Raising a lower bound with batches of operators: the valence electrons of the sulfonium ion with its S–H2, S–H3 and S–H4 bonds stretched to 2.50 Å

The sulfonium ion (H₃S⁺, SMILES [SH3+]), with its S–H2, S–H3 and S–H4 bonds stretched from 1.36 to 2.50 Å. We keep 8 electrons in 7 atom-centred combinations of RHF/6-31G* orbitals, and freeze the other 10. They are 1 = s(S), 2 = p(S→H2), 3 = s(H2), 4 = p(S→H3), 5 = s(H3), 6 = p(S→H4), 7 = s(H4).

Let a_p and b_p remove an up and a down electron from orbital p, and E_pq = a_p†a_q + b_p†b_q. Then H = Σ h_pq E_pq + ½ Σ (pq|rs) (E_pq E_rs − δ_qr E_ps) is defined by these rounded integrals, with h_pq = h_qp and (pq|rs) = (qp|rs) = (rs|pq). Any others are set to zero. That can drop small repulsion integrals. With that and the rounding, this H is only a model of the active space. Energies are in millihartree.
h11 = −3694, h22 = −3181, h33 = −2041, h44 = −3181, h55 = −2041, h66 = −3181, h77 = −2041, h12 = −106, h13 = −22, h14 = −106, h15 = −22, h16 = −106, h17 = −22, h23 = −26, h24 = −18, h25 = −6, h26 = −18, h27 = −6, h34 = −6, h35 = −6, h36 = −6, h37 = −6, h45 = −26, h46 = −18, h47 = −6, h56 = −6, h57 = −6, h67 = −26
(11|11) = 551, (11|22) = 471, (11|33) = 201, (11|44) = 471, (11|55) = 201, (11|66) = 471, (11|77) = 201, (22|22) = 483, (22|33) = 241, (22|44) = 423, (22|55) = 202, (22|66) = 423, (22|77) = 202, (33|33) = 675, (33|44) = 202, (33|55) = 145, (33|66) = 202, (33|77) = 145, (44|44) = 483, (44|55) = 241, (44|66) = 423, (44|77) = 202, (55|55) = 675, (55|66) = 202, (55|77) = 145, (66|66) = 483, (66|77) = 241, (77|77) = 675
(12|12) = 94, (14|14) = 94, (16|16) = 94, (23|23) = 4, (24|24) = 29, (26|26) = 29, (45|45) = 4, (46|46) = 29, (67|67) = 4
(11|12) = −19, (11|14) = −19, (11|16) = −19, (11|23) = −12, (11|24) = −5, (11|26) = −5, (11|45) = −12, (11|46) = −5, (11|67) = −12, (22|12) = 30, (22|14) = 5, (22|16) = 5, (22|23) = −5, (22|24) = 4, (22|26) = 4, (22|45) = −8, (22|67) = −8, (33|12) = 40, (33|13) = −9, (33|23) = −7, (33|24) = 5, (33|25) = 2, (33|26) = 5, (33|27) = 2, (33|35) = −2, (33|37) = −2, (44|12) = 5, (44|14) = 30, (44|16) = 5, (44|23) = −8, (44|24) = 4, (44|45) = −5, (44|46) = 4, (44|67) = −8, (55|14) = 40, (55|15) = −9, (55|24) = 5, (55|34) = 2, (55|35) = −2, (55|45) = −7, (55|46) = 5, (55|47) = 2, (55|57) = −2, (66|12) = 5, (66|14) = 5, (66|16) = 30, (66|23) = −8, (66|26) = 4, (66|45) = −8, (66|46) = 4, (66|67) = −5, (77|16) = 40, (77|17) = −9, (77|26) = 5, (77|36) = 2, (77|37) = −2, (77|46) = 5, (77|56) = 2, (77|57) = −2, (77|67) = −7
(12|13) = −6, (12|14) = −5, (12|16) = −5, (12|23) = 7, (12|24) = 8, (12|26) = 8, (14|15) = −6, (14|16) = −5, (14|24) = 8, (14|45) = 7, (14|46) = 8, (16|17) = −6, (16|26) = 8, (16|46) = 8, (16|67) = 7

E₀ is the lowest energy of this finite-basis H for 8 electrons with total spin 0. ⟨H⟩ is linear in the moments γ_pq = ⟨E_pq⟩ and Γ(pq|rs) = ⟨E_pq E_rs⟩ − δ_qr γ_ps, the spin-free one- and two-electron reduced density matrices (RDMs). As H is real, we can take the state to be real, with γ_pq = γ_qp and Γ(pq|rs) = Γ(rs|pq) = Γ(qp|sr). Minimizing ⟨H⟩ over all values of the moments that meet a chosen set of necessary conditions is a semidefinite program, and gives a lower bound (the variational 2-RDM method, or bootstrap).

Our operators are the excitations E_pq, the triplet excitations M_pq = √6 b_p†a_q, the singlet pairs S_pq = b_q a_p + b_p a_q, the triplet pairs T_pq = √6 a_q a_p, the hole pairs S† and T†, and c_p = √2 a_p and c†. The square roots only clear fractions. Averaging a state over all directions of its spin leaves γ and Γ unchanged, so we always do so, for trial states too. Then γ and Γ determine the averages of our operators' products.

The N-representability conditions that we impose are:
- Sum rules, two for the number of electrons and one for the total spin: Σ γ_pp = 8, Σ_r Γ(pq|rr) = 7γ_pq and Σ_r Γ(pr|rq) = −2γ_pq.
- Box bounds: 0 ≤ γ_pp ≤ 2, 0 ≤ Γ(pp|qq) ≤ 4, and any other γ is within ±1 and Γ within ±2.
- ⟨A†A⟩ ≥ 0 for each single operator A above.
- The square O†O has ⟨O†O⟩ ≥ 0 for every real combination O of the operators in a chosen basis, so that their moment matrix ⟨A†B⟩ is positive semidefinite. It has a block for each type of operator, and the constant 1 counts as type E. Complete blocks give the P (S, T), Q (S†, T†) and G (E, M) conditions.

This H is small enough to diagonalize, so we do that first. To make a trial state, we take the main kets of the exact lowest state, and optimize and round their amplitudes. This trial state, which we don't normalize, gives an upper bound. In its kets, pq creates the singlet pair a_p†b_q† + a_q†b_p†, and pp creates a_p†b_p†.
ψ = 50|11 22 45 67⟩ + 50|11 23 44 67⟩ + 50|11 23 45 66⟩ + 49|11 23 45 67⟩ + 29|11 22 44 67⟩ + 29|11 22 45 66⟩ + 29|11 23 44 66⟩ + 16|11 22 44 66⟩ + 11|11 22 45 77⟩ + 11|11 22 55 67⟩ + 11|11 23 44 77⟩ + 11|11 23 45 77⟩ + 11|11 23 55 66⟩ + 11|11 23 55 67⟩ + 11|11 25 36 47⟩ + 11|11 27 34 56⟩ + 11|11 33 44 67⟩ + 11|11 33 45 66⟩ + 11|11 33 45 67⟩ + 10|11 22 44 77⟩ + 10|11 22 55 66⟩ + 10|11 33 44 66⟩ + 9|11 22 46 57⟩ + 9|11 24 35 66⟩ + 9|11 26 37 44⟩ + 2|11 24 35 77⟩ + 2|11 26 37 55⟩ + 2|11 33 46 57⟩ − 2|13 22 44 67⟩ − 2|13 22 45 66⟩ − 2|13 22 45 67⟩ − 2|15 22 44 67⟩ − 2|15 23 44 66⟩ − 2|15 23 44 67⟩ − 2|17 22 45 66⟩ − 2|17 23 44 66⟩ − 2|17 23 45 66⟩ − |12 33 45 67⟩ − |14 23 55 67⟩ − |16 23 45 77⟩
Its energy is U ≈ −15367.902, and its correlation energy, counted from the determinant of its most occupied natural orbitals, is 181. The orbitals hold 2.00, 1.20, 0.80, 1.20, 0.80, 1.20 and 0.80 electrons. By the gap we mean U minus the lower bound, and by a gain or loss a rise or fall of the lower bound. We also solve with complete blocks beforehand, and use that bound and E₀ to judge our progress and decide when to stop.

We start from the 39 operators that come nearest to annihilating ψ, and add 38 by a quick search that, after each solve, takes the candidate with the highest estimated gain per operator. That gives this basis:
Block E: 1, E11, E12, E13, E14, E15, E16, E17, E24, E26, E32, E33, E41, E45, E46, E55, E61, E67, E77
Block M: M11, M12, M13, M14, M15, M16, M17, M33, M55, M77
Block S: S33, S35, S37, S44, S45, S55, S57, S67, S77
Block S†: all but S24†, S25†, S27†, S34†, S36†, S47†, S55† and S56†
Block T: T23, T35, T37, T45, T57, T67
Block T†: all but T24†, T25†, T26†, T27†, T34†, T36†, T46†, T47† and T56†
Block c†: c1†
The bound is then −15498.5.

For a large molecule, one solve for each operator is too slow, so here we add batches of up to 6. A candidate is an operator or small group that would give its block a negative eigenvalue at the minimizer, and its square is that of the lowest eigenvector. In each round we shortlist up to 80 candidates, by cheap estimates that use ψ. Choices are made before rounding, and ties or very near ties are broken arbitrarily. Gains, losses and computed bounds follow from the rounded gaps, so a very small gain or loss shows as zero. Moments, matrix entries, weights and other diagnostics are each rounded from unrounded values, so they can disagree in the last digits, or show as zero when small. Numbers are computed in floating point unless they are called proved. Proved bounds are rounded outwards, and the windows between them come from the printed numbers, as do percentages. By the minimizer we mean the optimal moments, taken near their analytic centre if they aren't unique.

If a square averages to −v at the minimizer, forcing it up to zero should raise the bound by about kv²/2, where k is its stiffness. A new operator often gains more than that, since it allows other squares too. One extra solve gives the stiffness of every square: 1/k = gᵀ(∇²Φ)⁻¹g, where g is the gradient of that average with respect to the independent moments, and Φ = −μ Σ log det is the interior-point solver's barrier, summed over the blocks and scalar inequalities, at the central path's point with μ = gap/200.

Candidates can overlap, if they push the minimizer the same way. With C_ij = g_iᵀ(∇²Φ)⁻¹g_j, the overlap of two is C_ij/√(C_ii C_jj), and a batch's joint estimate is the maximum of w·v − wᵀCw/2 over weights w ≥ 0. We fill batches in several ways: by violation per operator, by estimate per operator, by whatever adds most to the joint estimate per operator, and by estimate within each of the two most promising blocks, if that gives a full batch that is new. To offset the factors √6, we divide the violations in blocks M, T and T† by 3 before comparing them. We then solve again for each batch and keep the best. The gains of single candidates and pairs are shown only for comparison, and the pairs are mostly those with the lowest and highest overlaps.

The dual solution is a certificate: it writes ⟨H⟩ as the bound plus nonnegative terms, such as weighted squares. A term's slack is its value in ψ, so the slacks add up to the gap and show where the bound, or ψ, falls short. In a tight certificate, an operator's square can therefore have a large weight only if the operator nearly annihilates ψ. A certificate's split into squares isn't unique, so squares that we quote in different places can come from different splits.

Round 1. The gap is 130.6.
Terms with most slack, taking at most one from each block: the square of E33 + 0.65 E55 + 0.64 E77 − 2.07 + … with weight 109 has 34.
The candidates in any of the batches:
add | lowest eigenvector of the enlarged matrix | eigenvalue −v | eigenvector's square in ψ | k | kv²/2 | gain
E21 | 0.6 E24 + 0.6 E21 + 0.3 E41 + 0.3 E61 + … | −0.43 | 0.70 | 18 | 1.7 | 4.1
E22, E23 | 0.6 E22 − 0.5 E23 − 0.3 E24 − 0.3 E55 + … | −1.0 | 0.26 | 1.3 | 0.7 | 33.9
E42 | 0.7 E42 + 0.5 E12 − 0.3 E11 + 0.2 E26 + … | −0.77 | 0.51 | 2.8 | 0.8 | 8.9
E63, E72 | 0.7 E63 + 0.6 E72 + 0.2 E26 + 0.1 E12 + … | −1.0 | 0.44 | 4.8 | 2.4 | 4.6
S15 | 0.8 S55 + 0.4 S33 − 0.3 S15 + 0.2 S57 + … | −0.10 | 0.11 | 190 | 1.0 | 3.7
S17 | 0.9 S77 − 0.3 S17 − 0.3 S67 + 0.1 S33 + … | −0.11 | 0.10 | 300 | 1.8 | 3.5
S22 | 0.6 S77 + 0.5 S33 − 0.4 S35 − 0.2 S22 + … | −0.064 | 0.061 | 40 | 0.1 | 0.3
S23 | 0.7 S35 + 0.6 S33 − 0.4 S23 − 0.1 S57 + … | −0.36 | 0.19 | 16 | 1.0 | 14.2
S24 | 0.7 S24 − 0.7 S35 − 0.3 S44 + 0.1 S45 + … | −1.6 | 0.18 | 0.28 | 0.4 | 0.0
S66 | 0.6 S57 − 0.5 S67 + 0.5 S66 − 0.3 S33 + … | −0.29 | 0.10 | 8.7 | 0.4 | 0.7
S24† | 0.7 S24† − 0.6 S35† + 0.2 S46† + 0.2 S12† + … | −1.8 | 0.17 | 0.37 | 0.6 | 7.3
S25† | 0.6 S25† + 0.6 S35† − 0.4 S44† − 0.2 S46† + … | −1.1 | 0.23 | 0.49 | 0.3 | 0.2
S27† | 0.6 S27† + 0.5 S37† − 0.4 S66† + 0.2 S26† + … | −1.0 | 0.13 | 0.54 | 0.3 | 0.3
S47† | 0.6 S47† − 0.5 S66† + 0.4 S57† + 0.3 S77† + … | −0.94 | 0.11 | 0.57 | 0.3 | 0.8
T26 | 0.8 T37 − 0.6 T26 − 0.2 T57 − 0.1 T67 + … | −1.7 | 0.86 | 1.4 | 2.0 | 3.0
T26† | 0.7 T26† − 0.6 T37† + 0.1 T13† + 0.1 T23† + … | −1.7 | 0.89 | 2.0 | 2.9 | 3.9
Some pairs of them:
one | other | overlap | gain from both
E22, E23 | S24 | −0.23 | 34.0
E63, E72 | T26† | 0.39 | 5.0
S17 | S22 | −0.02 | 3.8
S24 | S24† | 0.73 | 8.2
The batches:
filled by | candidates | sum of estimates | joint estimate | gain
most violated | S24†; S24; S25†; S27†; S47†; E42 | 2.7 | 2.6 | 18.9
highest estimates | T26†; T26; S17; E21; E63, E72 | 10.8 | 9.3 | 13.1
best joint estimate | T26†; T26; S17; E21; S23; S15 | 10.4 | 11 | 30.7
block E only | E21; E63, E72; E42; E22, E23 | 5.6 | 4.8 | 44.6
block S only | S17; S23; S15; S24; S66; S22 | 4.7 | 4.4 | 25.7
We keep E21, E22, E23, E42, E63 and E72.

Round 2. The gap is 86.0.
Terms with most slack: the square of E33 − 0.25 E32 − 0.24 E13 − 1.29 + … with weight 190 has 13; the square of S11† + 0.88 S26† − 0.78 S12† + 0.62 S33† + … with weight 5.1 has 4.1; the square of S33 − 0.07 S35 − 0.07 S37 + 0.03 S77 + … with weight 45 has 3.1.
The off-diagonal moments that lower the minimizer's energy most, relative to ψ, are γ46 = 0.31 (0.00 in ψ; coefficient −36 in ⟨H⟩, counting every term with this moment), γ26 = 0.28 (0.00 in ψ; coefficient −36 in ⟨H⟩) and γ24 = 0.28 (0.00 in ψ; coefficient −36 in ⟨H⟩).
The candidates in any of the batches:
add | eigenvector | −v | in ψ | k | kv²/2 | gain
E27 | 0.7 E27 + 0.4 E67 − 0.3 E26 − 0.3 E14 + … | −0.64 | 0.30 | 0.62 | 0.1 | 0.3
E71 | 0.6 E61 + 0.5 E71 + 0.4 E41 + 0.4 E21 + … | −0.24 | 0.40 | 43 | 1.2 | 4.5
M44 | 0.6 M44 + 0.6 M55 − 0.5 M17 + 0.3 M15 + … | −0.57 | 0.10 | 6.0 | 1.0 | 2.5
M76 | 0.6 M76 − 0.5 M77 − 0.4 M17 + 0.4 M16 + … | −0.37 | 0.069 | 13 | 0.9 | 2.2
S15 | 0.9 S55 − 0.3 S15 − 0.2 S45 + 0.2 S33 + … | −0.090 | 0.085 | 310 | 1.3 | 3.6
S17 | 0.9 S77 − 0.3 S17 − 0.2 S67 − 0.09 S44 + … | −0.070 | 0.063 | 250 | 0.6 | 3.0
S23 | 0.7 S33 + 0.5 S35 − 0.4 S23 + 0.2 S57 + … | −0.38 | 0.18 | 11 | 0.8 | 14.6
S25 | 0.7 S44 − 0.5 S25 − 0.4 S45 − 0.2 S55 + … | −0.48 | 0.21 | 0.71 | 0.1 | 0.0
S46 | 0.7 S44 − 0.6 S46 − 0.4 S45 − 0.2 S55 + … | −0.29 | 0.22 | 1.5 | 0.1 | 0.8
S66 | 0.6 S66 − 0.6 S67 + 0.4 S57 + 0.2 S77 + … | −0.53 | 0.043 | 7.4 | 1.0 | 1.4
S24† | 0.7 S24† − 0.4 S35† − 0.3 S17† − 0.3 S57† + … | −0.83 | 0.14 | 0.21 | 0.1 | 1.7
S25† | 0.6 S25† − 0.6 S44† + 0.4 S35† + 0.2 S22† + … | −0.78 | 0.21 | 0.36 | 0.1 | 1.0
S27† | 0.7 S27† − 0.6 S66† + 0.3 S37† + 0.2 S77† + … | −1.1 | 0.20 | 0.77 | 0.5 | 2.0
S34† | 0.6 S34† − 0.4 S26† + 0.4 S35† − 0.3 S22† + … | −0.83 | 0.14 | 0.54 | 0.2 | 1.1
S47† | 0.6 S46† + 0.6 S47† − 0.4 S66† + 0.2 S14† + … | −0.84 | 0.10 | 0.46 | 0.2 | 1.2
Some pairs of them:
one | other | overlap | gain from both
E27 | S27† | 0.21 | 2.9
M76 | S47† | 0.21 | 2.6
S15 | S23 | 0.05 | 18.5
S25† | S27† | −0.19 | 3.5
The batches:
filled by | candidates | sum of estimates | joint estimate | gain
most violated | S27†; S47†; S24†; S34†; S25†; E27 | 1.2 | 1.2 | 9.8
highest estimates | E71; S15; S66; M44; M76; S23 | 6.2 | 5.8 | 25.6
best joint estimate | E71; S15; S66; M76; S23; M44 | 6.2 | 5.8 | 25.6
block S only | S15; S66; S23; S17; S25; S46 | 3.9 | 3.5 | 24.2
We keep E71, M44, M76, S15, S23 and S66. The new certificate has E71 in the square of E11 − 0.89 E77 + 0.47 E71 − 0.95 + …, with weight 20, and its cross terms with E71 supply −35 of the coefficient −44 of γ17 in ⟨H⟩.

Round 3. The gap is 60.4.
Slack in each block or other part of the certificate, leaving out any that rounds to zero: single operators 2, E 33, M 1, S 7, S† 10, T 1, T† 6.
Terms with most slack: the square of E77 + 0.94 E33 + 0.92 E55 − 2.67 + … with weight 57 has 11; the square of S46† − 0.4 S26† + 0.22 S17† + 0.22 S11† + … with weight 15 has 3.3.
Off the diagonal, the energy is lowered most by γ46 = 0.25 (0.00 in ψ; coefficient −36 in ⟨H⟩), γ24 = 0.21 (0.00 in ψ; coefficient −36 in ⟨H⟩) and γ26 = 0.18 (0.00 in ψ; coefficient −36 in ⟨H⟩).
The candidates in any of the batches:
add | eigenvector | −v | in ψ | k | kv²/2 | gain
E31 | 0.5 E61 + 0.5 E21 + 0.4 E31 + 0.3 E71 + … | −0.15 | 0.28 | 22 | 0.2 | 3.0
E35 | 0.6 E35 − 0.6 E77 + 0.3 E45 + 0.3 E55 + … | −0.33 | 0.30 | 3.3 | 0.2 | 1.0
E44 | 0.6 E44 + 0.4 E24 − 0.4 E13 − 0.3 E26 + … | −0.35 | 0.14 | 5.4 | 0.3 | 3.6
E51 | 0.5 E41 + 0.5 E61 + 0.4 E51 + 0.3 E71 + … | −0.19 | 0.30 | 12 | 0.2 | 2.8
E54 | 0.5 E54 − 0.4 E55 + 0.4 E45 − 0.4 E77 + … | −0.36 | 0.70 | 1.4 | 0.1 | 5.8
E62 | 0.7 E62 + 0.4 E42 − 0.3 E63 + 0.2 E72 + … | −0.48 | 0.18 | 0.79 | 0.1 | 2.3
E66 | 0.6 E66 + 0.4 E13 − 0.3 E24 + 0.3 E26 + … | −0.31 | 0.14 | 3.8 | 0.2 | 3.6
E76 | 0.5 E76 − 0.4 E77 + 0.4 E45 + 0.3 E67 + … | −0.39 | 0.68 | 1.6 | 0.1 | 5.7
M66 | 0.6 M66 + 0.4 M77 + 0.4 M55 + 0.4 M44 + … | −0.15 | 0.080 | 16 | 0.2 | 0.5
S22 | 0.6 S77 + 0.5 S22 − 0.5 S23 + 0.3 S35 + … | −0.17 | 0.031 | 8.9 | 0.1 | 0.4
S26 | 0.7 S33 + 0.5 S26 + 0.3 S77 − 0.3 S66 + … | −0.13 | 0.17 | 23 | 0.2 | 0.5
S27 | 0.6 S27 − 0.6 S66 + 0.4 S67 − 0.3 S37 + … | −0.60 | 0.22 | 0.50 | 0.1 | 0.1
S24† | 0.7 S24† + 0.4 S26† − 0.3 S35† + 0.3 S44† + … | −0.67 | 0.10 | 0.21 | <0.1 | 2.1
S25† | 0.7 S44† − 0.6 S25† − 0.3 S35† − 0.2 S22† + … | −0.49 | 0.13 | 0.43 | 0.1 | 0.5
S27† | 0.6 S27† − 0.6 S66† + 0.3 S37† + 0.3 S77† + … | −0.76 | 0.16 | 0.48 | 0.1 | 0.7
S34† | 0.6 S34† − 0.5 S22† + 0.4 S35† − 0.3 S26† + … | −0.57 | 0.10 | 0.35 | 0.1 | 0.4
T25† | 0.6 T45† + 0.5 T23† + 0.5 T25† + 0.3 T35† + … | −0.46 | 0.20 | 0.21 | <0.1 | 0.0
T26† | 0.9 T23† + 0.4 T26† − 0.2 T67† + 0.1 T16† + … | −0.29 | 0.20 | 3.9 | 0.2 | 0.6
T34† | 0.5 T34† − 0.5 T23† − 0.5 T45† − 0.4 T14† + … | −0.46 | 0.20 | 0.25 | <0.1 | 0.0
T36† | 0.7 T23† − 0.6 T36† − 0.3 T16† − 0.3 T37† + … | −0.66 | 0.26 | 2.9 | 0.6 | 1.0
T46† | 0.8 T45† + 0.5 T46† + 0.2 T23† − 0.07 T14† + … | −0.62 | 0.36 | 2.6 | 0.5 | 0.8
T56† | 0.8 T45† − 0.4 T56† + 0.2 T67† + 0.2 T15† + … | −0.25 | 0.18 | 0.45 | <0.1 | 0.0
Some pairs of them:
one | other | overlap | gain from both
E44 | E66 | 0.87 | 3.6
E54 | E76 | 0.69 | 9.2
E76 | S25† | 0.01 | 5.9
T25† | T34† | −0.43 | 0.0
The batches:
filled by | candidates | sum of estimates | joint estimate | gain
most violated | S27†; S24†; S27; S34†; S25†; E62 | 0.5 | 0.5 | 6.4
highest estimates | T36†; T46†; E44; E31; E51; S26 | 2.0 | 1.8 | 12.1
best joint estimate | T36†; T46†; E31; M66; E54; S22 | 1.7 | 2.2 | 12.4
block T† only | T36†; T46†; T26†; T34†; T25†; T56† | 1.3 | 1.5 | 2.5
block E only | E44; E31; E51; E35; E66; E76 | 1.2 | 1.0 | 17.3
We keep E31, E35, E44, E51, E66 and E76.

Round 4. The gap is 43.1.
Slack by part: single operators 3.6, E 19.5, M 0.6, S 2.8, S† 11.0, T 1.2, T† 4.4.
The candidates in any of the batches:
add | eigenvector | −v | in ψ | k | kv²/2 | gain
E36 | 0.5 E26 + 0.5 E35 + 0.4 E36 + 0.4 E42 + … | −0.16 | 0.32 | 0.47 | <0.1 | 0.2
E53 | 0.7 E53 − 0.4 E77 − 0.4 E67 + 0.3 E66 + … | −0.46 | 0.20 | 0.64 | 0.1 | 0.1
E56 | 0.5 E44 + 0.5 E56 + 0.4 E46 − 0.4 E33 + … | −0.37 | 0.13 | 0.40 | <0.1 | 0.1
E62 | 0.7 E62 + 0.5 E42 + 0.3 E13 − 0.2 E63 + … | −0.37 | 0.14 | 1.2 | 0.1 | 0.7
E65 | 0.6 E44 + 0.5 E65 − 0.4 E33 − 0.3 E22 + … | −0.41 | 0.20 | 0.47 | <0.1 | 0.6
E73 | 0.7 E73 − 0.6 E55 + 0.3 E22 + 0.2 E63 + … | −0.42 | 0.089 | 0.59 | 0.1 | 0.1
E75 | 0.7 E35 + 0.6 E75 + 0.2 E55 − 0.2 E76 + … | −0.36 | 0.37 | 1.4 | 0.1 | 0.4
M61 | 0.9 M11 + 0.2 M17 + 0.2 M13 + 0.08 M61 + … | −0.011 | 0.017 | 530 | <0.1 | 0.2
M63 | 0.6 M44 + 0.6 M55 − 0.4 M63 + 0.2 M76 + … | −0.22 | 0.26 | 3.9 | 0.1 | 0.2
M72 | 0.6 M44 + 0.6 M55 − 0.3 M72 + 0.2 M76 + … | −0.19 | 0.29 | 5.8 | 0.1 | 0.2
S46 | 0.6 S46 − 0.5 S44 − 0.5 S66 + 0.3 S45 + … | −0.29 | 0.19 | 2.1 | 0.1 | 0.4
S24† | 0.7 S24† + 0.4 S26† − 0.3 S35† − 0.2 S23† + … | −0.38 | 0.086 | 0.13 | <0.1 | 1.0
T25 | 0.7 T35 − 0.4 T25 + 0.4 T57 + 0.3 T45 + … | −0.27 | 0.47 | 0.20 | <0.1 | 0.0
T26 | 0.5 T23 − 0.5 T37 − 0.4 T67 + 0.4 T26 + … | −0.30 | 0.53 | 0.55 | <0.1 | 0.3
T34 | 0.7 T35 − 0.5 T34 + 0.5 T57 − 0.3 T37 + … | −0.34 | 0.53 | 0.13 | <0.1 | 0.0
T46 | 0.8 T45 + 0.4 T46 + 0.3 T23 − 0.2 T67 + … | −0.56 | 0.37 | 2.6 | 0.4 | 0.7
T47 | 0.6 T57 − 0.5 T47 + 0.4 T67 + 0.4 T35 + … | −0.37 | 0.41 | 0.15 | <0.1 | 0.0
T56 | 0.7 T57 − 0.5 T56 + 0.4 T35 − 0.3 T37 + … | −0.40 | 0.49 | 0.35 | <0.1 | 0.0
T26† | 0.6 T23† − 0.5 T67† + 0.5 T26† − 0.3 T37† + … | −0.22 | 0.27 | 4.5 | 0.1 | 0.4
T27† | 0.7 T67† + 0.5 T27† + 0.5 T23† + 0.3 T37† + … | −0.24 | 0.19 | 0.47 | <0.1 | 0.0
T36† | 0.6 T23† − 0.6 T36† − 0.3 T12† − 0.3 T37† + … | −0.23 | 0.34 | 0.67 | <0.1 | 0.2
T46† | 0.8 T45† + 0.5 T46† + 0.3 T23† − 0.1 T67† + … | −0.67 | 0.30 | 3.2 | 0.7 | 1.0
T47† | 0.6 T67† + 0.5 T45† + 0.4 T47† + 0.2 T57† + … | −0.19 | 0.17 | 0.20 | <0.1 | 0.0
T56† | 0.7 T45† − 0.5 T56† + 0.4 T67† − 0.2 T57† + … | −0.29 | 0.18 | 0.22 | <0.1 | 0.0
Some pairs of them:
one | other | overlap | gain from both
E36 | E62 | −0.64 | 1.0
E56 | E65 | 0.62 | 0.8
M63 | T46 | 0.02 | 0.8
T46 | T46† | 0.82 | 1.1
The batches:
filled by | candidates | sum of estimates | joint estimate | gain
most violated | E53; E73; E65; S24†; E56; E62 | 0.3 | 0.3 | 2.7
highest estimates | T46†; T46; T26†; M72; M63; S46 | 1.5 | 0.9 | 1.9
best joint estimate | T46†; T26†; E75; M61; E62; E36 | 1.0 | 1.1 | 3.7
block T† only | T46†; T26†; T36†; T27†; T56†; T47† | 0.8 | 0.9 | 2.2
block T only | T46; T56; T26; T47; T34; T25 | 0.4 | 0.5 | 0.9
We keep E36, E62, E75, M61, T26† and T46†.

Round 5. The gap is 39.4.
Terms with most slack: the square of E55 + 0.91 E77 + 0.9 E33 − 2.57 + … with weight 102 has 5; the square of S46† + 0.19 S11† − 0.15 S16† − 0.14 S26† + … with weight 25 has 4.3; the square of S24† with weight 23 has 3.6.
Off the diagonal, the energy is lowered most by γ12 = 0.049 (0.025 in ψ; coefficient −212 in ⟨H⟩), Γ(26|62) = −1.02 (−0.87 in ψ; coefficient 29 in ⟨H⟩) and γ14 = 0.040 (0.025 in ψ; coefficient −212 in ⟨H⟩).
The candidates in any of the batches:
add | eigenvector | −v | in ψ | k | kv²/2 | gain
E25 | 0.6 E25 − 0.5 E24 + 0.4 E35 + 0.2 E45 + … | −0.31 | 0.14 | 0.21 | <0.1 | 0.0
E27 | 0.6 E27 − 0.4 E23 − 0.4 E26 + 0.3 E15 + … | −0.34 | 0.23 | 1.1 | 0.1 | 0.3
E47 | 0.7 E46 − 0.6 E47 − 0.2 E44 − 0.2 E35 + … | −0.30 | 0.11 | 0.70 | <0.1 | 0.1
E53 | 0.6 E53 + 0.4 E66 − 0.4 E67 − 0.4 E77 + … | −0.29 | 0.16 | 1.4 | 0.1 | 0.1
E54 | 0.5 E42 + 0.4 E55 − 0.4 E54 − 0.3 E44 + … | −0.19 | 0.37 | 5.2 | 0.1 | 3.0
E57 | 0.6 E57 + 0.4 E22 − 0.4 E23 − 0.4 E33 + … | −0.35 | 0.19 | 1.2 | 0.1 | 0.2
E65 | 0.6 E75 + 0.5 E65 − 0.3 E63 − 0.3 E72 + … | −0.35 | 0.22 | 0.54 | <0.1 | 0.1
M21 | 0.9 M11 + 0.4 M13 + 0.2 M76 + 0.07 M21 + … | −0.012 | 0.018 | 620 | <0.1 | 0.2
M23, M45 | 0.7 M23 + 0.6 M45 − 0.4 M76 + 0.1 M33 + … | −0.74 | 0.11 | 0.36 | 0.1 | 1.9
M63 | 0.6 M44 + 0.6 M55 − 0.3 M63 + 0.3 M76 + … | −0.080 | 0.20 | 13 | <0.1 | 0.1
M66 | 0.6 M66 + 0.6 M77 + 0.3 M14 + 0.2 M44 + … | −0.044 | 0.075 | 59 | 0.1 | 0.2
M71 | 0.9 M11 − 0.3 M44 − 0.3 M55 + 0.1 M71 + … | −0.015 | 0.041 | 400 | <0.1 | 0.3
S12 | S33 − 0.2 S23 − 0.08 S37 − 0.07 S12 + … | −0.0058 | 0.010 | 5600 | 0.1 | 0.4
S24† | 0.8 S24† − 0.3 S33† − 0.3 S23† − 0.3 S17† + … | −0.32 | 0.092 | 0.076 | <0.1 | 0.5
S36† | 0.6 S37† + 0.6 S36† + 0.3 S26† − 0.3 S46† + … | −0.33 | 0.17 | 0.38 | <0.1 | 1.0
Some pairs of them:
one | other | overlap | gain from both
E25 | E27 | 0.00 | 0.3
E25 | M23, M45 | −0.22 | 2.1
E54 | E57 | 0.29 | 3.3
M21 | M71 | 0.26 | 0.6
The batches:
filled by | candidates | sum of estimates | joint estimate | gain
most violated | E57; E65; E27; S36†; S24†; E25 | 0.2 | 0.2 | 2.5
highest estimates | E54; S12; E57; E27; M66; E53 | 0.6 | 0.4 | 4.6
best joint estimate | E54; S12; E53; E27; M23, M45 | 0.5 | 0.4 | 6.9
block E only | E54; E57; E27; E53; E65; E47 | 0.4 | 0.3 | 4.3
block M only | M66; M23, M45; M21; M71; M63 | 0.2 | 0.3 | 3.3
We keep E27, E53, E54, M23, M45 and S12.

Round 6. The gap is 32.5.
The candidates in any of the batches:
add | eigenvector | −v | in ψ | k | kv²/2 | gain
E25 | 0.6 E25 + 0.3 E75 − 0.3 E24 + 0.3 E35 + … | −0.32 | 0.21 | 0.28 | <0.1 | 0.2
E47 | 0.7 E46 − 0.5 E47 − 0.2 E53 + 0.2 E26 + … | −0.19 | 0.12 | 0.53 | <0.1 | 0.1
E57 | 0.6 E57 − 0.4 E23 − 0.4 E33 + 0.3 E22 + … | −0.29 | 0.19 | 2.4 | 0.1 | 0.3
E64 | 0.7 E64 + 0.3 E55 − 0.3 E66 + 0.3 E45 + … | −0.21 | 0.24 | 5.8 | 0.1 | 0.7
E65 | 0.5 E65 + 0.5 E75 − 0.3 E62 + 0.3 E45 + … | −0.25 | 0.21 | 0.34 | <0.1 | 0.0
E74 | 0.7 E75 − 0.4 E74 − 0.3 E24 + 0.3 E63 + … | −0.15 | 0.21 | 0.9 | <0.1 | 0.0
M41 | 0.8 M11 − 0.3 M45 − 0.3 M55 + 0.09 M41 + … | −0.017 | 0.035 | 400 | 0.1 | 0.2
M66 | 0.6 M23 − 0.6 M66 − 0.4 M77 − 0.3 M76 + … | −0.11 | 0.11 | 3.5 | <0.1 | 0.4
M67 | 0.7 M67 + 0.5 M23 + 0.4 M45 + 0.08 M77 + … | −0.82 | 0.038 | 0.021 | <0.1 | 0.3
M71 | 0.7 M11 − 0.4 M45 + 0.3 M16 + 0.1 M71 + … | −0.016 | 0.042 | 230 | <0.1 | 0.3
S13 | 0.8 S33 − 0.4 S55 + 0.3 S57 − 0.1 S13 + … | −0.0055 | 0.024 | 890 | <0.1 | 0.2
S14 | 0.8 S55 − 0.3 S44 − 0.3 S57 + 0.2 S14 + … | −0.013 | 0.043 | 190 | <0.1 | 0.1
S17 | 0.9 S77 + 0.4 S55 − 0.3 S67 − 0.1 S17 + … | −0.015 | 0.015 | 80 | <0.1 | 0.7
S22 | 0.6 S22 − 0.5 S23 + 0.4 S33 − 0.3 S35 + … | −0.18 | 0.036 | 7.6 | 0.1 | 0.9
S26 | 0.7 S37 − 0.6 S77 − 0.4 S33 − 0.2 S26 + … | −0.017 | 0.055 | 100 | <0.1 | 0.1
S56 | 0.6 S44 − 0.5 S57 + 0.5 S56 − 0.3 S45 + … | −0.20 | 0.12 | 0.73 | <0.1 | 0.1
S47† | 0.6 S66† − 0.5 S47† − 0.4 S57† − 0.3 S46† + … | −0.29 | 0.068 | 0.51 | <0.1 | 0.4
S56† | 0.7 S44† + 0.5 S56† + 0.3 S57† + 0.2 S46† + … | −0.37 | 0.094 | 0.72 | <0.1 | 0.2
Some pairs of them:
one | other | overlap | gain from both
E25 | M66 | −0.45 | 0.6
E64 | M67 | 0.49 | 1.6
E74 | M66 | 0.00 | 0.4
E74 | S47† | 0.40 | 0.5
The batches:
filled by | candidates | sum of estimates | joint estimate | gain
most violated | S56†; E25; E57; S47†; M67; E65 | 0.1 | 0.2 | 3.0
highest estimates | E64; S22; E57; M41; S56†; M71 | 0.4 | 0.4 | 2.5
best joint estimate | E64; S22; E57; M41; S56†; M66 | 0.4 | 0.5 | 2.6
block E only | E64; E57; E25; E74; E65; E47 | 0.2 | 0.3 | 2.6
block S only | S22; S14; S26; S56; S13; S17 | 0.1 | 0.2 | 2.3
We keep E25, E57, E65, M67, S47† and S56†. The new certificate has E25 in the square of E15 − 0.78 E13 + 0.31 E25 + 0.62 + …, with weight 7.1.

Round 7. The gap is 29.52.
Slack by part: single operators 2.6, E 12.6, M 2.1, S 2.3, S† 6.1, T 0.1, T† 3.7.
Off the diagonal, the energy is lowered most by γ14 = 0.047 (0.025 in ψ; coefficient −212 in ⟨H⟩), γ12 = 0.047 (0.025 in ψ; coefficient −212 in ⟨H⟩) and Γ(24|42) = −0.97 (−0.87 in ψ; coefficient 29 in ⟨H⟩).
The candidates in any of the batches:
add | eigenvector | −v | in ψ | k | kv²/2 | gain
E43 | 0.6 E43 + 0.3 E53 + 0.3 E46 + 0.3 E23 + … | −0.34 | 0.16 | 0.62 | 0.04 | 0.43
E47 | 0.6 E47 − 0.3 E46 + 0.3 E42 + 0.3 E45 + … | −0.34 | 0.14 | 0.66 | 0.04 | 0.48
M22 | 0.6 M45 − 0.5 M33 − 0.5 M22 − 0.2 M23 + … | −0.21 | 0.10 | 20 | 0.44 | 1.29
M25 | 0.6 M45 + 0.4 M25 + 0.4 M55 + 0.3 M44 + … | −0.17 | 0.18 | 12 | 0.17 | 0.48
M46 | 0.5 M45 + 0.5 M55 + 0.3 M76 + 0.3 M46 + … | −0.12 | 0.22 | 7.6 | 0.05 | 0.23
M65 | 0.6 M45 + 0.5 M67 + 0.4 M65 + 0.2 M55 + … | −0.19 | 0.19 | 16 | 0.29 | 0.61
M66 | 0.6 M45 + 0.5 M66 − 0.3 M23 + 0.3 M76 + … | −0.24 | 0.075 | 21 | 0.60 | 1.29
M71 | 0.8 M11 − 0.4 M13 − 0.3 M45 + 0.08 M71 + … | −0.011 | 0.030 | 450 | 0.03 | 0.23
S22 | 0.6 S22 − 0.5 S23 + 0.5 S33 + 0.2 S77 + … | −0.15 | 0.022 | 6.6 | 0.07 | 0.85
S24 | 0.8 S55 − 0.6 S24 + 0.1 S35 − 0.07 S44 + … | −0.32 | 0.17 | 0.56 | 0.03 | 0.04
S25 | 0.8 S35 − 0.4 S25 − 0.2 S37 + 0.2 S55 + … | −0.17 | 0.086 | 21 | 0.30 | 0.52
S34 | 0.8 S37 + 0.5 S34 − 0.4 S35 + 0.08 S45 + … | −0.30 | 0.17 | 0.27 | 0.01 | 0.14
S34† | 0.5 S34† + 0.4 S37† + 0.3 S46† + 0.3 S35† + … | −0.41 | 0.20 | 0.27 | 0.02 | 0.30
S55† | 0.6 S46† − 0.6 S55† − 0.4 S45† − 0.2 S16† + … | −0.29 | 0.067 | 1.5 | 0.06 | 0.28
T25† | 0.8 T45† + 0.4 T25† + 0.3 T35† + 0.2 T15† + … | −0.22 | 0.17 | 10 | 0.24 | 0.62
T56† | 0.7 T45† − 0.6 T56† − 0.3 T46† − 0.2 T57† + … | −0.39 | 0.17 | 8.0 | 0.61 | 0.96
Some pairs of them:
one | other | overlap | gain from both
M22 | M66 | 0.82 | 1.29
M46 | S34† | 0.04 | 0.49
M65 | T56† | 0.55 | 1.27
S24 | T25† | −0.29 | 0.88
The batches:
filled by | candidates | sum of estimates | joint estimate | gain
most violated | S34†; E47; E43; S24; S34; S55† | 0.20 | 0.21 | 2.26
highest estimates | M66; T56†; M22; M65; S25; T25† | 2.48 | 1.6 | 4.59
best joint estimate | M66; T56†; T25†; S25; S55†; S22 | 1.88 | 1.8 | 5.00
block M only | M66; M22; M65; M25; M46; M71 | 1.58 | 1.0 | 2.83
We keep M66, S22, S25, S55†, T25† and T56†.

Round 8. The gap is 24.52.
The candidates in any of the batches:
add | eigenvector | −v | in ψ | k | kv²/2 | gain
E47 | 0.6 E47 + 0.4 E42 − 0.3 E66 + 0.3 E22 + … | −0.25 | 0.11 | 0.60 | 0.02 | 0.13
E73 | 0.7 E73 − 0.4 E55 + 0.4 E62 − 0.2 E24 + … | −0.25 | 0.079 | 0.51 | 0.02 | 1.31
M21 | 0.6 M11 − 0.5 M23 − 0.3 M15 + 0.07 M21 + … | −0.011 | 0.042 | 440 | 0.03 | 0.19
M26 | 0.7 M67 − 0.3 M44 − 0.3 M55 + 0.1 M26 + … | −0.034 | 0.13 | 56 | 0.03 | 0.13
M27, M63 | 0.6 M45 − 0.4 M44 + 0.4 M27 + 0.4 M63 + … | −0.39 | 0.34 | 1.0 | 0.08 | 0.53
M46 | 0.6 M76 − 0.5 M77 + 0.3 M46 − 0.3 M44 + … | −0.15 | 0.30 | 2.1 | 0.02 | 0.12
M65 | 0.5 M44 + 0.5 M67 + 0.4 M55 + 0.3 M65 + … | −0.068 | 0.14 | 37 | 0.09 | 0.21
S16 | S77 − 0.2 S67 + 0.1 S35 − 0.06 S16 + … | −0.0036 | 0.0076 | 13000 | 0.08 | 0.19
S17 | 0.9 S77 + 0.4 S35 − 0.2 S67 − 0.1 S17 + … | −0.0082 | 0.021 | 1400 | 0.05 | 0.34
S26 | 0.7 S37 − 0.4 S33 − 0.4 S77 − 0.3 S26 + … | −0.045 | 0.062 | 140 | 0.14 | 0.38
S34 | 0.7 S37 + 0.5 S34 − 0.4 S35 + 0.1 S33 + … | −0.27 | 0.17 | 0.22 | 0.01 | 0.49
S36 | 0.9 S37 − 0.3 S36 + 0.2 S22 + 0.1 S66 + … | −0.11 | 0.064 | 7.9 | 0.05 | 0.68
S46 | 0.6 S77 − 0.5 S57 + 0.3 S46 − 0.3 S44 + … | −0.058 | 0.055 | 67 | 0.11 | 0.15
S47 | 0.5 S77 − 0.5 S47 − 0.3 S35 + 0.3 S57 + … | −0.24 | 0.11 | 3.3 | 0.10 | 0.11
S56 | 0.5 S57 + 0.4 S44 + 0.4 S55 − 0.3 S56 + … | −0.085 | 0.057 | 32 | 0.12 | 0.26
S24† | 0.8 S24† + 0.3 S47† + 0.3 S46† + 0.3 S55† + … | −0.29 | 0.11 | 0.38 | 0.02 | 0.91
S25† | 0.5 S57† − 0.4 S25† + 0.3 S47† − 0.3 S44† + … | −0.059 | 0.071 | 23 | 0.04 | 0.16
S34† | 0.5 S34† + 0.4 S37† + 0.4 S46† + 0.3 S33† + … | −0.25 | 0.21 | 0.22 | 0.01 | 0.13
Some pairs of them:
one | other | overlap | gain from both
E73 | S36 | −0.25 | 1.64
M46 | S47 | 0.74 | 0.19
S34 | S34† | 0.59 | 0.77
S36 | S34† | 0.01 | 0.86
The batches:
filled by | candidates | sum of estimates | joint estimate | gain
most violated | S24†; S34; S34†; E73; E47; S47 | 0.18 | 0.13 | 4.22
highest estimates | S26; S56; S46; S47; M65; S16 | 0.64 | 0.51 | 1.22
best joint estimate | S26; S56; S47; S16; S25†; S36 | 0.53 | 0.54 | 1.99
block S only | S26; S56; S46; S47; S16; S17 | 0.60 | 0.48 | 1.32
block M only | M65; M27, M63; M26; M21; M46 | 0.25 | 0.23 | 1.11
We keep E47, E73, S34, S47, S24† and S34†.

With 48 operators added, the bound is −15388.20 and the gap is 20.30. We stop here to keep the program small.

To judge what completing one block would gain, we can add up kv²/2 over the negative eigenvectors that it would have at the last minimizer:
block | lowest eigenvalue | Σ kv²/2 | gain
E | −0.28 | 0.12 | 3.00
M | −0.45 | 0.15 | 4.34
S | −0.20 | 0.38 | 2.83
S† | −0.28 | 0.08 | 3.54
T | −0.29 | 0.02 | 0.26
T† | −0.22 | 0.11 | 1.12
Completing every block, which gives all of P, Q and G, would leave a gap of 12.97. Adding the T1 and T2 conditions as well, ⟨O†O + OO†⟩ ≥ 0 for every cubic O, would leave 4.92.

The sum-of-squares certificate for the conditions that we chose, rounded to rational numbers and verified in exact arithmetic, proves E₀ ≥ −15388.21. These are some of its main squares:
weight | operator | slack
176 | E55 + 0.32 E45 + 0.22 E77 − 1.21 + … | 1.5
156 | E33 + 0.32 E23 + 0.29 E12 − 0.76 + … | 1.4
141 | E77 + 0.31 E67 + 0.25 E16 − 0.72 + … | 1.0
75 | S77 − 0.19 S67 − 0.04 S57 + … | 0.4
72 | S55 − 0.26 S45 − 0.08 S15 + 0.05 S44 + … | 0.5
67 | S33 − 0.24 S23 + 0.05 S22 − 0.04 S12 + … | 0.3
To see why E55 and the constant go together, note that E55|11 23 45 67⟩ = |11 23 45 67⟩. So this ket of ψ is annihilated by E55 − 1. Its square averages to 0.23 in ψ, against 0.84 for E55 alone.
Note that E33|11 23 45 67⟩ = |11 23 45 67⟩. So this ket of ψ is annihilated by E33 − 1. Its square averages to 0.23 in ψ, against 0.84 for E33 alone.
Note that E77|11 23 45 67⟩ = |11 23 45 67⟩. So this ket of ψ is annihilated by E77 − 1. Its square averages to 0.23 in ψ, against 0.84 for E77 alone.

With the trial state, we have proved −15388.21 ≤ E₀ ≤ −15367.90, a window of 20.31, or 11% of ψ's correlation energy. Our earlier diagonalization gave E₀ ≈ −15371.59, so the lower bound is off by 16.62 and the upper by 3.69.